Anisotropic Rabi model: lowest level of a sector

A doublet (σz = ±1, σ₊ = σ₋† = |↑⟩⟨↓|) couples to an untruncated oscillator a. In units of a's quantum,
H = a†a + 0.1σz + (aσ₊ + a†σ₋) + 0.4(a†σ₊ + aσ₋).
Enclose the lowest energy E among the states that H connects to |0,↓⟩ (no quanta).

Bounds are rounded outwards (lower ones down, upper ones up). Gaps, misses and percentage errors come from the printed numbers.

aσ₊ annihilates |0,↓⟩, and a†σ₊ and a†σ₋ alternately generate |0,↓⟩, |1,↑⟩, |2,↓⟩, |3,↑⟩, |4,↓⟩, …. In this chain d(n) = ⟨n|H|n⟩ and β(n) = ⟨n−1|H|n⟩², counting sites from 0.
|2j,↓⟩: d(2j) = 2j − 0.1, β(2j) = 2j.
|2j+1,↑⟩: d(2j+1) = (2j+1) + 0.1 = 2j + 1.1, β(2j+1) = 0.16(2j+1).
Thus d = −0.1, 1.1, 1.9, 3.1, 3.9, 5.1, 5.9, 7.1, … and β = 0, 0.16, 2, 0.48, 4, 0.8, 6, 1.12, ….

For any weight q > 0, a link can lower the energy by at most qψ(n)² + (β/q)ψ(n−1)², by a completed square. So H ≥ diag R, with R(n) = d(n) − q(n) − β(n+1)/q(n+1) and q(0) = 0. The weights q(2j) = 2j and q(2j+1) = 0.5(2j+1) give
R(2j) = 2j − 0.1 − 2j − 0.32 = −0.42,
R(2j+1) = 2j + 1.1 − 0.5(2j+1) − 1 = j − 0.4.
So R = −0.42, −0.4, −0.42, 0.6, −0.42, … and E ≥ R(0) = −0.42.

Now keep sites 0 to 5 exact. For the tail, q(2j) = 0.625(2j) and q(2j+1) = 0.625(2j+1) give
R(2j) = 2j − 0.1 − 0.625(2j) − 0.256 = 0.75j − 0.356,
R(2j+1) = 2j + 1.1 − 0.625(2j+1) − 1.6 = 0.75j − 1.125.
Beyond site 5, R(n) ≥ R(7) = 1.125 ≥ x = −0.3945, so there the pivots of H − x, eliminated inwards by p(n) = d(n) − x − β(n+1)/p(n+1), are at least q(n). From q(6) = 3.75, rounding down:
p(5): 5.4945 − 6/3.75 → 3.8945
p(4): 4.2945 − 0.8/3.8945 → 4.089
p(3): 3.4945 − 4/4.089 → 2.5162
p(2): 2.2945 − 0.48/2.5162 → 2.1037
p(1): 1.4945 − 2/2.1037 → 0.5437
p(0): 0.2945 − 0.16/0.5437 → 0.0002
All are positive, so E ≥ −0.3945. The state ψ = (200, −147, 99, −27, 13, −2) has Σψ² = 72312 and Σdψ² = −4000 + 23769.9 + 18621.9 + 2259.9 + 659.1 + 20.4 = 41331.2, and the links subtract 2(29400√0.16 + 14553√2 + 2673√0.48 + 351√4 + 26√0.8) ≥ 69836.4, so ⟨H⟩ ≤ (41331.2 − 69836.4)/72312 ≤ −0.3941.

The coupling lowers the level by S = d(0) − E ≈ 0.294. Each row is a separate certificate, whose pivots keep more digits than the worked ones.
last site kept | lower (pivots) | upper (chain cut there) | gap/S | time
1 | −0.75 | −0.22 | 1.8 | 2 ms
2 | −0.404 | −0.371 | 0.11 | 3 ms
3 | −0.404 | −0.387 | 0.058 | 3 ms
5 | −0.39435 | −0.39420 | 5.1e-4 | 3 ms
6 | −0.3942772 | −0.3942733 | 1.3e-5 | 3 ms
8 | −0.394275902 | −0.394275888 | 4.8e-8 | 4 ms

The bound −0.42 misses by 8.7% of S, of which 64% is ⟨R⟩ − R(0) and 36% the dropped squares. Uncertified, ⟨a†a⟩ ≈ 0.610 and ⟨σz⟩ ≈ −0.381.

Second-order perturbation theory about site 0 gives −0.1 − 0.16/1.2 ≈ −0.233, which is too high by 55% of S. Fourth order adds (0.16/1.2²)(0.16/1.2 − 2/2) ≈ −0.096, and the sum, −0.329, is too high by 22% of S. Without the odd links (rotating-wave approximation) the lowest level is the unpaired |0,↓⟩, at −0.1, which is too high by 100% of S.

With the couplings scaled by λ, new round weights, and the miss and S taken from each row's upper bound:
λ | bound from the least R | E | its miss/S
0.25 | −0.11000 | [−0.10873, −0.10872] | 15%
0.5 | −0.15000 | [−0.14039, −0.14038] | 24%
1.5 | −1.450 | [−1.079, −1.078] | 38%
2 | −3.15 | [−2.00, −1.99] | 61%
3 | −8.10 | [−4.47, −4.46] | 83%